Levels of the one-dimensional well e^(−x²) + 4x²e^(−2x²), from integrals of the potential

On the whole line, H = −d²/dx² − g v(x), with v = e^(−x²) + 4x²e^(−2x²). Write its levels as −κ², with κ₁ > κ₂ > …. Bound κ₁ for g = 0.15, 0.5, 1.2, 2.5, 4 and 12, using only integrals of v and its derivatives. Relative errors are in brackets.

Bounds are rounded outwards (lower ones down, upper ones up). Percentages come from the printed numbers.

The Faddeev–Zakharov trace identities say that Σκ = I₁ + m₀, Σκ³ = I₃ − 3m₂, Σκ⁵ = I₅ + 5m₄ and Σκ⁷ = I₇ − 7m₆. The I are the Korteweg–de Vries integrals below, and mₙ = −∫₀^∞ kⁿ ln|t(k)| dk/π, where t is the transmission amplitude. Since |t| ≤ 1, the mₙ are moments of a positive measure, and dropping them gives bounds that alternate in direction.

Here v′ = (8x − 16x³)e^(−2x²) − 2x e^(−x²) and v″ = (4x² − 2)e^(−x²) + (8 − 80x² + 64x⁴)e^(−2x²). Over the whole line, and enclosed in interval arithmetic,
∫v = √π + √2 √π/2 ≈ 3.025768
∫v² = (27 + 32√3 + 36√2)√π/72 ≈ 3.282420
∫v³ = 3√π/4 + √3 √π/3 + 5√6 √π/54 + 36√5 √π/125 ≈ 3.896106
∫v⁴ ≈ 4.796225
∫v′² = (7 + 2√2)√π/4 ≈ 4.355108
∫vv′² = −√π/8 + 2√3 √π/9 + 22√6 √π/81 + 64√5 √π/125 ≈ 3.669087
∫v″² = (1539 − 128√3 + 81√2)√π/54 ≈ 46.997887

I₁ = (1/4)∫gv ≈ 0.7564420g
I₃ = (3/16)∫g²v² ≈ 0.6154537g²
I₅ = (5/32)∫(g³v³ − g²v′²/2) ≈ 0.6087666g³ − 0.3402428g²
I₇ = (35/256)∫(g⁴v⁴ − 2g³vv′² + g²v″²/5) ≈ 0.6557339g⁴ − 1.003266g³ + 1.285098g²

For g ≤ 1.2 there is exactly one level: I₁ > 0 requires one, a wall at x = 0 removes at most one, and a validated node count finds none on either side of it. So κ₁ lies above I₁ and I₅^(1/5) (if I₅ > 0), and below I₃^(1/3) and I₇^(1/7). Cauchy–Schwarz does better: m₂² ≤ m₀m₄ raises the lower bound, and m₄² ≤ m₂m₆ lowers the upper one. Errors are measured from the middle of the node count's interval.
- g = 0.15: the four integrals are about 0.113466, 0.0138477, −0.00560088 and 0.0258606. So κ₁ is above 0.113 (41%), and below 0.241 (25%) and 0.594 (208%). Cauchy–Schwarz leaves 0.127 (34%) to 0.233 (21%), and node counting gives 0.1929 < κ₁ < 0.1930.
- g = 0.5: the four integrals are about 0.378221, 0.153863, −0.00896488 and 0.236850. So κ₁ is above 0.378 (26%), and below 0.536 (5.0%) and 0.815 (60%). Cauchy–Schwarz leaves 0.452 (11%) to 0.526 (3.1%), and node counting gives 0.5102 < κ₁ < 0.5103.
- g = 1.2: the four integrals are about 0.907730, 0.886253, 0.561999 and 1.47663. So κ₁ is above 0.907 (3.8%) and 0.891 (5.5%), and below 0.961 (1.9%) and 1.058 (12%). Cauchy–Schwarz leaves 0.931 (1.3%) to 0.9459 (0.32%), and node counting gives 0.94288 < κ₁ < 0.94289.

With any number of levels, κ₁³ ≤ I₃, κ₁⁷ ≤ I₇ and κ₁² ≥ I₅/I₃. If κ₁³ has to exceed I₃/2, then κ₁⁵ + (I₃ − κ₁³)^(5/3) ≥ I₅ is stronger.
- g = 2.5: the four integrals are about 1.89111, 3.84659, 7.38546 and 17.9704. So κ₁ is below 1.567 (4.6%) and 1.511 (0.82%), and above 1.38 (7.9%) and 1.470 (1.9%). As I₁ exceeds the best upper bound, there are at least two levels. Node counting gives 1.4986 < κ₁ < 1.4987, and numerically κ ≈ 1.499 and 0.6754, whose cubes make up 96% of I₃.
- g = 4: the four integrals are about 3.02577, 9.84726, 33.5172 and 124.220. So κ₁ is below 2.15 (8.7%) and 1.992 (0.67%), and above 1.84 (7.0%) and 1.9727 (0.30%). As I₁ exceeds the best upper bound, there are at least two levels. Node counting gives 1.97866 < κ₁ < 1.97867, and numerically κ ≈ 1.979 and 1.267, whose cubes make up 99% of I₃.
- g = 12: the four integrals are about 9.07730, 88.6253, 1002.95 and 12048.7. So κ₁ is below 4.46 (22%) and 3.83 (5.0%), and above 3.36 (7.9%). As I₁ exceeds twice the best upper bound, there are at least three levels. Node counting gives 3.646 < κ₁ < 3.647, and numerically κ ≈ 3.646, 3.192, 1.941 and 0.5370, whose cubes make up 99.8% of I₃.